Local energies for the quantum dimer model on a graph of twelve sites and 17 bonds

The bonds ⟨ij⟩ are 1–2, 1–3, 2–4, 2–5, 3–5, 3–6, 4–7, 4–8, 5–8, 5–9, 6–9, 7–10, 8–10, 8–11, 9–11, 10–12, 11–12. The states are the coverings of all sites by disjoint bonds. Each way of re-pairing two dimers has amplitude −t, and adds v to the energy of the covering that allows it. Enclose the lowest eigenvalue E₀ for
  (a) t = 3; v = 1
  (b) t = 1; v = −1
  (c) t = 1; v = −4

Bounds are rounded outwards (lower ones down, upper ones up). Percentages come from the rounded numbers as printed.

(a) No off-diagonal element is positive, so by Perron–Frobenius some ground state is nonnegative and has every symmetry. Up to the site permutations (1 6)(2 9)(4 11)(7 12) and (1 12)(2 11)(3 10)(4 9)(5 8)(6 7), the amplitudes (with their weights) are ψ₁ on [1–2 3–5 4–7 6–9 8–10 11–12] (1), ψ₂ on [1–2 3–5 4–7 6–9 8–11 10–12] (4), ψ₃ on [1–2 3–6 4–7 5–8 9–11 10–12] (2), ψ₄ on [1–2 3–6 4–7 5–9 8–11 10–12] (2), ψ₅ on [1–2 3–6 4–8 5–9 7–10 11–12] (2). The weight w counts the configurations that share an amplitude. H is symmetric for the squared norm Σ wψ², and ⟨H⟩ = Σ wψ(Hψ)/Σ wψ². On the amplitudes, H acts as
  (Hψ)₁ = 4ψ₁ − 12ψ₂
  (Hψ)₂ = −3ψ₁ + 3ψ₂ − 3ψ₄ − 3ψ₅
  (Hψ)₃ = ψ₃ − 3ψ₄
  (Hψ)₄ = −6ψ₂ − 3ψ₃ + 3ψ₄
  (Hψ)₅ = −6ψ₂ + 2ψ₅
The row sums are −8, −6, −2, −6, −4, so E₀ ≥ −8 (Gershgorin).

For any positive ψ, the lowest level is a weighted average of the entry-by-entry ratios Hψ/ψ, as the overlap of ψ with that nonnegative ground state shows. So the least ratio is a lower bound (Barta), while ⟨H⟩ is an upper bound. ψ = (5, 4, 2, 4, 3) gives Hψ = (−28, −24, −10, −18, −18), with ratios −5.6, −6, −5, −4.5, −6. The least gives E₀ ≥ −6, and ⟨H⟩ = (−140 − 384 − 40 − 144 − 108)/(25 + 64 + 8 + 32 + 18) = −272/49 ≤ −5.5510.

ψ = (14, 11, 4, 9, 9) gives Hψ = (−76, −63, −23, −51, −48), with ratios of about −5.43, −5.73, −5.75, −5.67, −5.33. The least gives E₀ ≥ −23/4 = −5.75, and ⟨H⟩ = (−1064 − 2772 − 184 − 918 − 864)/(196 + 484 + 32 + 162 + 162) = −2901/518 ≤ −5.6003.

ψ = (89, 71, 27, 59, 56) gives Hψ = (−496, −399, −150, −330, −314), with ratios of about −5.57, −5.62, −5.56, −5.59, −5.61. The least gives E₀ ≥ −399/71 ≥ −5.6198, and ⟨H⟩ = (−44144 − 113316 − 8100 − 38940 − 35168)/(7921 + 20164 + 1458 + 6962 + 6272) ≤ −5.6027.

Hence −5.6198 ≤ E₀ ≤ −5.6027, a gap of 0.26% of the trial energy's depth below the best unsymmetrized configuration (at 1). Numerically (uncertified) E₀ ≈ −5.6028, so the lower bound has over 99% of the slack.

(b) Now
  (Hψ)₁ = −4ψ₁ − 4ψ₂
  (Hψ)₂ = −ψ₁ − 3ψ₂ − ψ₄ − ψ₅
  (Hψ)₃ = −ψ₃ − ψ₄
  (Hψ)₄ = −2ψ₂ − ψ₃ − 3ψ₄
  (Hψ)₅ = −2ψ₂ − 2ψ₅
The row sums are −8, −6, −2, −6, −4, so E₀ ≥ −8.

ψ = (5, 3, 1, 3, 2) gives Hψ = (−32, −19, −4, −16, −10), with ratios of about −6.4, −6.33, −4, −5.33, −5. The least gives E₀ ≥ −32/5 = −6.4, and ⟨H⟩ = (−160 − 228 − 8 − 96 − 40)/(25 + 36 + 2 + 18 + 8) = −532/89 ≤ −5.9775.

ψ = (15, 8, 2, 6, 4) gives Hψ = (−92, −49, −8, −36, −24), with ratios of about −6.13, −6.125, −4, −6, −6. The least gives E₀ ≥ −92/15 ≥ −6.1334, and ⟨H⟩ = (−1380 − 1568 − 32 − 432 − 192)/(225 + 256 + 8 + 72 + 32) = −3604/593 ≤ −6.0775.

ψ = (82, 43, 6, 30, 21) gives Hψ = (−500, −262, −36, −182, −128), with ratios of about −6.10, −6.09, −6, −6.07, −6.10. The least gives E₀ ≥ −250/41 ≥ −6.0976, and ⟨H⟩ = (−41000 − 45064 − 432 − 10920 − 5376)/(6724 + 7396 + 72 + 1800 + 882) ≤ −6.0917.

Hence −6.0976 ≤ E₀ ≤ −6.0917, a gap of 0.28% of the trial energy's depth below the best unsymmetrized configuration (at −4). Numerically E₀ ≈ −6.09178, so the lower bound has 99% of the slack.

(c) Now
  (Hψ)₁ = −16ψ₁ − 4ψ₂
  (Hψ)₂ = −ψ₁ − 12ψ₂ − ψ₄ − ψ₅
  (Hψ)₃ = −4ψ₃ − ψ₄
  (Hψ)₄ = −2ψ₂ − ψ₃ − 12ψ₄
  (Hψ)₅ = −2ψ₂ − 8ψ₅
The row sums are −20, −15, −5, −15, −10, so E₀ ≥ −20.

ψ = (3, 1, 1, 1, 1) gives Hψ = (−52, −17, −5, −15, −10), with ratios of about −17.33, −17, −5, −15, −10. The least gives E₀ ≥ −52/3 ≥ −17.3334, and ⟨H⟩ = (−156 − 68 − 10 − 30 − 20)/(9 + 4 + 2 + 2 + 2) = −284/19 ≤ −14.9473.

ψ = (8, 2, 1, 1, 1) gives Hψ = (−136, −34, −5, −17, −12), with ratios −17, −17, −5, −17, −12. The least gives E₀ ≥ −17, and ⟨H⟩ = (−1088 − 272 − 10 − 34 − 24)/(64 + 16 + 2 + 2 + 2) = −714/43 ≤ −16.6046.

ψ = (68, 16, 1, 7, 4) gives Hψ = (−1152, −271, −11, −117, −64), with ratios of about −16.94, −16.94, −11, −16.71, −16. The least gives E₀ ≥ −288/17 ≥ −16.9412, and ⟨H⟩ = (−78336 − 17344 − 22 − 1638 − 512)/(4624 + 1024 + 2 + 98 + 32) = −1439/85 ≤ −16.9294.

Hence −16.9412 ≤ E₀ ≤ −16.9294, a gap of 1.3% of the trial energy's depth below the best unsymmetrized configuration (at −16). Numerically E₀ ≈ −16.9313, so the lower bound has 84% of the slack.